Relaxation rate of a birth–death process with stimulated and spontaneous emission

A count n = 0, 1, 2, … rises by one at rate b(n) = 3(n + 1) (stimulated and spontaneous emission) and falls by one at rate d(n) = 0.1n(n − 1)(n − 2) + 0.25n(n + 5) (three-body loss + recombination with an excess partner). Bound the generator's gap Δ, with no cut-off on n.

Bounds are rounded outwards (lower ones down, upper ones up), and the constant B in Hardy's inequality is rounded up. Percentages come from the printed bounds.

For any observable f, the differences f(n+1) − f(n) decay under a tridiagonal matrix whose row n is −d(n), a(n) = b(n) + d(n+1), −b(n+1). Constants drop out, so its lowest level is Δ. A positive trial vector with successive ratios v(n) gives Chen's Barta-type bound Δ ≥ inf κ(n), κ = a(n) − d(n)/v(n−1) − b(n+1)v(n).
With v = 1, κ = 0.3n² + 0.2n − 1.5, and runs −1.5, −1, 0.1, 1.8, 4.1, 7, …. Its least value is at n = 0, and gives no bound.

From π(n+1)/π(n) = b(n)/d(n+1), the equilibrium π runs 0.0408, 0.0815, 0.1398, 0.1906, 0.2006, 0.1627, 0.1027, 0.0514, 0.0207, 0.0068, …, with median 4. Hardy's inequality gives Δ ≥ 1/(4B), where B is the largest product of a tail's probability and the resistance Σ1/(πb) between it and the median. From the unrounded π, the largest on each side are 0.04077 × 11.45 for n ≤ 0 and 0.1840 × 0.6738 for n ≥ 6. So Δ ≥ 1/(4 × 0.467) ≥ 0.535.

To force κ ≥ x, take p(n) = b(n+1)v(n) from the pivots p(n) = a(n) − x − b(n)d(n)/p(n−1):
n | b | d | a | p at x = 1.92, rounded down | at 1.93, up
0 | 3 | 0 | 4.5 | 2.58 | 2.57
1 | 6 | 1.5 | 9.5 | 4.09 | 4.07
2 | 9 | 3.5 | 15.6 | 5.97 | 5.94
3 | 12 | 6.6 | 23.4 | 8.21 | 8.14
4 | 15 | 11.4 | 33.5 | 10.7 | 10.6
5 | 18 | 18.5 | 46.5 | 13.4 | 13.2
6 | 21 | 28.5 | 63 | 16.4 | 15.8
7 | 24 | 42 | 83.6 | 20.2 | 17.9
8 | 27 | 59.6 | 108.9 | 27.3 | 17.1
9 | 30 | 81.9 | 139.5 | 47.5 | −6.11
10 | 33 | 109.5 | 176 | – | –
As p(9) ≥ b(10), continue with v = 1. Then κ(10 + j) − 1.92 ≥ 0.3j² + 6.2j + 28.58 ≥ 0, so Δ ≥ 1.92. The pivot −6.11 shows that a finite block has a level at or below 1.93, so Δ ≤ 1.93.

The same two tests, with x optimized:
pivots kept | tail v | Δ ≥ | Δ ≤ | width over the best upper bound | seconds
2 | 1 | none | 3.10 | – | 0.04
4 | 1 | 0.619 | 2.25 | 85% | 0.04
6 | 1 | 1.78 | 1.997 | 11% | 0.03
7 | 1 | 1.892 | 1.954 | 3.2% | 0.03
9 | 1 | 1.9236 | 1.9278 | 0.22% | 0.04
11 | 1 | 1.92517 | 1.92535 | 0.0093% | 0.04
13 | 1 | 1.92522 | 1.92523 | <0.001% | 0.04

So 1.92522 ≤ Δ ≤ 1.92523, a width of under 0.001% of the upper bound. Hardy reaches 28% of that bound. The test function n has ⟨b⟩/Var n ≈ 14.3/3.72, about 2.00 times that bound (uncertified).